Which excitation classes a density-matrix bound needs: H₂CAsH, (8e, 7o)

The model geometry is planar Cs, with these bond lengths in Å: C–As 1.78; C–H1 1.09; C–H2 1.09; As–H3 1.53. Angles: H1–C–As 120°, H2–C–As 125°, H3–As–C 96°. Dihedral: H1–C–As–H3 180°. H is the Coulomb Hamiltonian of 8 electrons in the 7 natural orbitals of a ¹A′ CASSCF/def2-SVP solution, with 17 inner orbitals (13 a′, 4 a″) kept full. This finite model is defined by its integrals in double precision, and its lower bounds say nothing about the continuum.

Orbitals (Cs labels; main atomic weights):
1 (a′): on As; As 4p 47%, As 4s 38%
2 (a′): σ(C–H); C 2s 30%, C 2p 24%, H2 1s 23%
3 (a′): σ(C–H); C 2p 56%, H1 1s 22%
4 (a″): π(C–As); As 4p 51%, C 2p 48%
5 (a″): π*(C–As); C 2p 51%, As 4p 49%
6 (a′): σ*(C–H); C 2s 29%, H2 1s 28%, H1 1s 26%
7 (a′): σ*(C–H); C 2p 38%, H1 1s 27%

The determinant Φ with occupations |2222000⟩ lies at −2273.4532 hartree. E is H's lowest singlet eigenvalue, in millihartree (mEh) from there, and −E will be called the correlation energy. If operators are sorted by whether each index is filled or empty in Φ, which classes tighten the lower bound?

Energy bounds are rounded outwards (lower ones down, upper ones up). The gaps and percentages that follow come from the printed numbers.

⟨H⟩ is linear in the one- and two-electron density matrices (the moments), so its minimum under conditions that every state obeys is a lower bound, here certified in interval arithmetic. The minimizing moments are called the optimum. With annihilators a, occupations n = a†a and their total N, ⟨B†B⟩ ≥ 0 for any linear combination B of monomials aa (D), a†a† (Q) or a†a (G). For aaa (T1) or a†aa (T2), the three-electron terms cancel in ⟨B†B + BB†⟩ ≥ 0. The moments are spin-invariant, and obey the sum rules ⟨X(N − 8)⟩ = ⟨XS_z⟩ = 0 for X = 1 or a†a.

Full CI (260 ¹A′ functions) gives a state Ψ with the leading weights |2222000⟩ 0.917, |2220200⟩ 0.059, |2112011⟩ 0.0068, |2202002⟩ 0.0036, |2022020⟩ 0.0031, |2121110⟩ 0.0030 and occupations 1.997, 1.981, 1.979, 1.874, 0.130, 0.021, 0.019. Ψ proves E ≤ −74.0206 and is numerically exact, so a lower bound's gap to that is its own slack. DQG gives E ≥ −79.43 in 0.2 s, a gap of 5.4094 mEh, or 7.3% of the correlation energy.

Write o for an annihilator on the filled orbitals 1, 2, 3 and 4, and v for one on the empty 5, 6 and 7. The column Φ has ⟨B†B⟩, or ⟨B†B + BB†⟩, in Φ for a monomial B on distinct spin orbitals. Moments are uncertified. Barring one class of monomials from the B of DQG gives:
class | monomials | Φ | E ≥ without it | factor on the gap
oo (D) | C(8,2) = 28 | 1 | −81.39 | ×1.36
ov (D) | 8×6 = 48 | 0 | −79.86 | ×1.08
vv (D) | C(6,2) = 15 | 0 | −81.45 | ×1.37
o†o† (Q) | C(8,2) = 28 | 0 | −84.68 | ×1.97
o†v† (Q) | 8×6 = 48 | 0 | −80.96 | ×1.28
v†v† (Q) | C(6,2) = 15 | 1 | −83.91 | ×1.83
o†o (G) | 8×8 = 64 | 0 | −89.20 | ×2.81
o†v (G) | 8×6 = 48 | 0 | −229.9 | ×28.8
v†o (G) | 6×8 = 48 | 1 | −229.6 | ×28.8
v†v (G) | 6×6 = 36 | 0 | −89.10 | ×2.79

Without vv, the optimum violates D, for example on orbitals 4 [π(C–As)], 5 [π*(C–As)] and 6 [σ*(C–H)]. Take B₁ = a₄↓a₄↑, B₂ = a₅↓a₅↑ and B₃ = a₆↓a₆↑.
rounded mean of | Ψ | optimum
B₁†B₁ = n₄↑n₄↓ | 0.935 | 0.932
B₂†B₂ = n₅↑n₅↓ | 0.062 | 0.067
B₃†B₃ = n₆↑n₆↓ | 0.005 | 0.004
B₁†B₂ = a†₄↑a†₄↓a₅↓a₅↑ | −0.237 | −0.244
B₁†B₃ = a†₄↑a†₄↓a₆↓a₆↑ | −0.004 | −0.021
B₂†B₃ = a†₅↑a†₅↓a₆↓a₆↑ | 0.002 | −0.011
For B = B₁ + 3B₂ + 3B₃, the last column gives ⟨B†B⟩ = 0.932 + 9×0.067 + 9×0.004 − 6×0.244 − 6×0.021 − 18×0.011 = −0.217, against 0.128 in Ψ.

Without o†o†, the optimum violates Q, for example on orbitals 1 [on As], 4 [π(C–As)] and 5 [π*(C–As)]. Take B₁ = a†₅↑a†₅↓, B₂ = a†₄↑a†₄↓ and B₃ = a†₁↑a†₁↓.
rounded mean of | Ψ | optimum
B₁†B₁ = (1−n₅↑)(1−n₅↓) = 1 − n₅↑ − n₅↓ + n₅↑n₅↓ | 0.933 | 0.922
B₂†B₂ = (1−n₄↑)(1−n₄↓) = 1 − n₄↑ − n₄↓ + n₄↑n₄↓ | 0.060 | 0.066
B₃†B₃ = (1−n₁↑)(1−n₁↓) = 1 − n₁↑ − n₁↓ + n₁↑n₁↓ | 0.001 | 0.002
B₁†B₂ = a₅↓a₅↑a†₄↑a†₄↓ = a†₄↑a†₄↓a₅↓a₅↑ | −0.237 | −0.247
B₁†B₃ = a₅↓a₅↑a†₁↑a†₁↓ = a†₁↑a†₁↓a₅↓a₅↑ | −0.037 | −0.063
B₂†B₃ = a₄↓a₄↑a†₁↑a†₁↓ = a†₁↑a†₁↓a₄↓a₄↑ | 0.009 | −0.014
For B = B₁ + 3B₂ + 3B₃, the last column gives ⟨B†B⟩ = 0.922 + 9×0.066 + 9×0.002 − 6×0.247 − 6×0.063 − 18×0.014 = −0.578, against 0.000 in Ψ.

Without o†v, the optimum violates G, for example on orbitals 2 [σ(C–H)], 4 [π(C–As)], 5 [π*(C–As)] and 6 [σ*(C–H)]. Take B₁ = a†₅↑a₄↑, B₂ = a†₄↓a₅↓ and B₃ = a†₂↑a₆↑.
rounded mean of | Ψ | optimum
B₁†B₁ = n₄↑(1−n₅↑) = n₄↑ − n₄↑n₅↑ | 0.934 | 0.929
B₂†B₂ = (1−n₄↓)n₅↓ = n₅↓ − n₄↓n₅↓ | 0.062 | 0.069
B₃†B₃ = (1−n₂↑)n₆↑ = n₆↑ − n₂↑n₆↑ | 0.007 | 0.049
B₁†B₂ = a†₄↑a₅↑a†₄↓a₅↓ = a†₄↑a†₄↓a₅↓a₅↑ | −0.237 | −0.252
B₁†B₃ = a†₄↑a₅↑a†₂↑a₆↑ = −a†₂↑a†₄↑a₆↑a₅↑ | 0.007 | 0.210
B₂†B₃ = a†₅↓a₄↓a†₂↑a₆↑ = −a†₂↑a†₅↓a₆↑a₄↓ | −0.003 | 0.004
For B = B₁ + 2B₂ − 2B₃, the last column gives ⟨B†B⟩ = 0.929 + 4×0.069 + 4×0.049 − 4×0.252 − 4×0.210 − 8×0.004 = −0.479, against 0.258 in Ψ.

Now add one three-index class to DQG. An eigenvalue is the least value of a condition's mean square over B with coefficients of norm 1, here at the DQG optimum (– if above −10⁻⁵).
class | monomials | Φ | eigenvalue | E ≥ | gap closed
ooo (T1) | C(8,3) = 56 | 1 | – | −79.43 | 0%
oov (T1) | C(8,2)×6 = 168 | 0 | −0.0028 | −76.97 | 45%
ovv (T1) | 8×C(6,2) = 120 | 0 | −0.0030 | −78.11 | 24%
vvv (T1) | C(6,3) = 20 | 1 | – | −79.43 | 0%
o†oo (T2) | 8×C(8,2) = 224 | 0 | −0.00072 | −79.38 | 0.9%
o†ov (T2) | 8×8×6 = 384 | 0 | −0.0033 | −77.16 | 42%
o†vv (T2) | 8×C(6,2) = 120 | 1 | – | −79.43 | 0%
v†oo (T2) | 6×C(8,2) = 168 | 1 | – | −79.43 | 0%
v†ov (T2) | 6×8×6 = 288 | 0 | −0.0034 | −77.74 | 31%
v†vv (T2) | 6×C(6,2) = 90 | 0 | −0.00025 | −79.41 | 0.4%

Within oov, the DQG optimum violates T1, for example on orbitals 1 [on As], 2 [σ(C–H)], 4 [π(C–As)] and 5 [π*(C–As)]. Take B₁ = a₅↑a₁↓a₁↑, B₂ = a₅↑a₂↓a₂↑ and B₃ = a₅↑a₄↓a₄↑ (braces are anticommutators).
rounded mean of | Ψ | DQG
{B₁†, B₁} = n₁↑n₁↓n₅↑ + (1−n₁↑)(1−n₁↓)(1−n₅↑) = 1 − n₁↑ − n₁↓ − n₅↑ + n₁↑n₁↓ + n₁↑n₅↑ + n₁↓n₅↑ | 0.0632 | 0.0659
{B₂†, B₂} = n₂↑n₂↓n₅↑ + (1−n₂↑)(1−n₂↓)(1−n₅↑) | 0.0656 | 0.0654
{B₃†, B₃} = n₄↑n₄↓n₅↑ + (1−n₄↑)(1−n₄↓)(1−n₅↑) | 0.0020 | 0.0017
{B₁†, B₂} = [n₅↑ + (1−n₅↑)]a†₁↑a†₁↓a₂↓a₂↑ = a†₁↑a†₁↓a₂↓a₂↑ | 0.0008 | 0.0022
{B₁†, B₃} = [n₅↑ + (1−n₅↑)]a†₁↑a†₁↓a₄↓a₄↑ = a†₁↑a†₁↓a₄↓a₄↑ | 0.0094 | 0.0115
{B₂†, B₃} = [n₅↑ + (1−n₅↑)]a†₂↑a†₂↓a₄↓a₄↑ = a†₂↑a†₂↓a₄↓a₄↑ | 0.0049 | 0.0104
For B = B₁ + B₂ − 5B₃, the last column gives ⟨B†B + BB†⟩ = 0.0659 + 0.0654 + 25×0.0017 + 2×0.0022 − 10×0.0115 − 10×0.0104 = −0.0408, against 0.0374 in Ψ. Alone, this 3×3 block gives E ≥ −79.26, closing 3.1% of the gap.

Two classes in the same B also bring their cross terms. The best six of the 21 pairs within T1 or T2:
pair | their separate shares | E ≥ | gap closed
o†ov with v†ov | 42% and 31% | −75.840 | 66%
o†oo with v†ov | 0.9% and 31% | −75.995 | 64%
o†ov with v†vv | 42% and 0.4% | −76.013 | 63%
oov with ovv | 45% and 24% | −76.12 | 61%
o†vv with v†ov | 0% and 31% | −76.44 | 55%
o†ov with v†oo | 42% and 0% | −76.58 | 53%

Across o†oo and v†ov, the DQG optimum violates T2, for example on orbitals 2, 3 [σ(C–H)], 4 [π(C–As)], 5 [π*(C–As)] and 6, 7 [σ*(C–H)]. Take B₁ = a†₄↓a₃↑a₂↓, B₂ = a†₅↑a₇↑a₂↑ and B₃ = a†₅↑a₆↑a₃↑, with {B₁†, B₂} = 0.
rounded mean of | Ψ | DQG
{B₁†, B₁} = n₂↓n₃↑(1−n₄↓) + (1−n₂↓)(1−n₃↑)n₄↓ = n₄↓ + n₂↓n₃↑ − n₂↓n₄↓ − n₃↑n₄↓ | 0.0642 | 0.0653
{B₂†, B₂} = n₂↑(1−n₅↑)n₇↑ + (1−n₂↑)n₅↑(1−n₇↑) | 0.0082 | 0.0101
{B₃†, B₃} = n₃↑(1−n₅↑)n₆↑ + (1−n₃↑)n₅↑(1−n₆↑) | 0.0077 | 0.0060
{B₁†, B₃} = −[n₃↑ + (1−n₃↑)]a†₂↓a†₅↑a₆↑a₄↓ = −a†₂↓a†₅↑a₆↑a₄↓ | −0.0075 | −0.0126
{B₂†, B₃} = [(1−n₅↑) + n₅↑]a†₂↑a†₇↑a₆↑a₃↑ = a†₂↑a†₇↑a₆↑a₃↑ | 0.0067 | 0.0075
For B = B₁ − 3B₂ + 4B₃, the last column gives ⟨B†B + BB†⟩ = 0.0653 + 9×0.0101 + 16×0.0060 − 8×0.0126 − 24×0.0075 = −0.0286, against 0.0404 in Ψ. Alone, this 3×3 block gives E ≥ −79.16, closing 5.0% of the gap.

Across o†ov and v†vv, the DQG optimum violates T2, for example on orbitals 3 [σ(C–H)], 4 [π(C–As)], 5 [π*(C–As)] and 7 [σ*(C–H)]. Take B₁ = a†₇↓a₅↓a₅↑ and B₂ = a†₃↑a₅↑a₄↑.
rounded mean of | Ψ | DQG
{B₁†, B₁} = n₅↑n₅↓(1−n₇↓) + (1−n₅↑)(1−n₅↓)n₇↓ = n₇↓ + n₅↑n₅↓ − n₅↑n₇↓ − n₅↓n₇↓ | 0.0692 | 0.0717
{B₂†, B₂} = (1−n₃↑)n₄↑n₅↑ + n₃↑(1−n₄↑)(1−n₅↑) | 0.0010 | −0.0001
{B₁†, B₂} = −[n₅↑ + (1−n₅↑)]a†₃↑a†₅↓a₇↓a₄↑ = −a†₃↑a†₅↓a₇↓a₄↑ | 0.0049 | 0.0067
The last column's −0.0001 for B₂ is already impossible, and the cross term makes it worse. For B = B₁ − 7B₂, ⟨B†B + BB†⟩ = 0.0717 − 49×0.0001 − 14×0.0067 = −0.0270, against 0.0496 in Ψ. Alone, this 2×2 block gives E ≥ −79.40, closing 0.6% of the gap.

From the best pair, classes are added according to the eigenvalue that they expose at the last optimum.
added | eigenvalue | spin-adapted operators | E ≥ | gap over −E | DQG gap closed | seconds
o†ov, v†ov | −0.0035 | 252 | −75.840 | 2.5% | 66% | 1.0
v†oo | −0.00097 | 318 | −75.258 | 1.7% | 77% | 0.9
v†vv | −0.00059 | 354 | −74.479 | 0.62% | 92% | 1.3
o†oo | −0.00026 | 442 | −74.257 | 0.32% | 96% | 2.0
o†vv | −0.00008 | 490 | −74.1437 | 0.17% | 98% | 2.7
ooo, oov, ovv, vvv | not calculated | 637 | −74.1437 | 0.17% | 98% | 3.3

With 40% of the operators, o†ov and v†ov bring 68% of what all of T1 and T2 bring.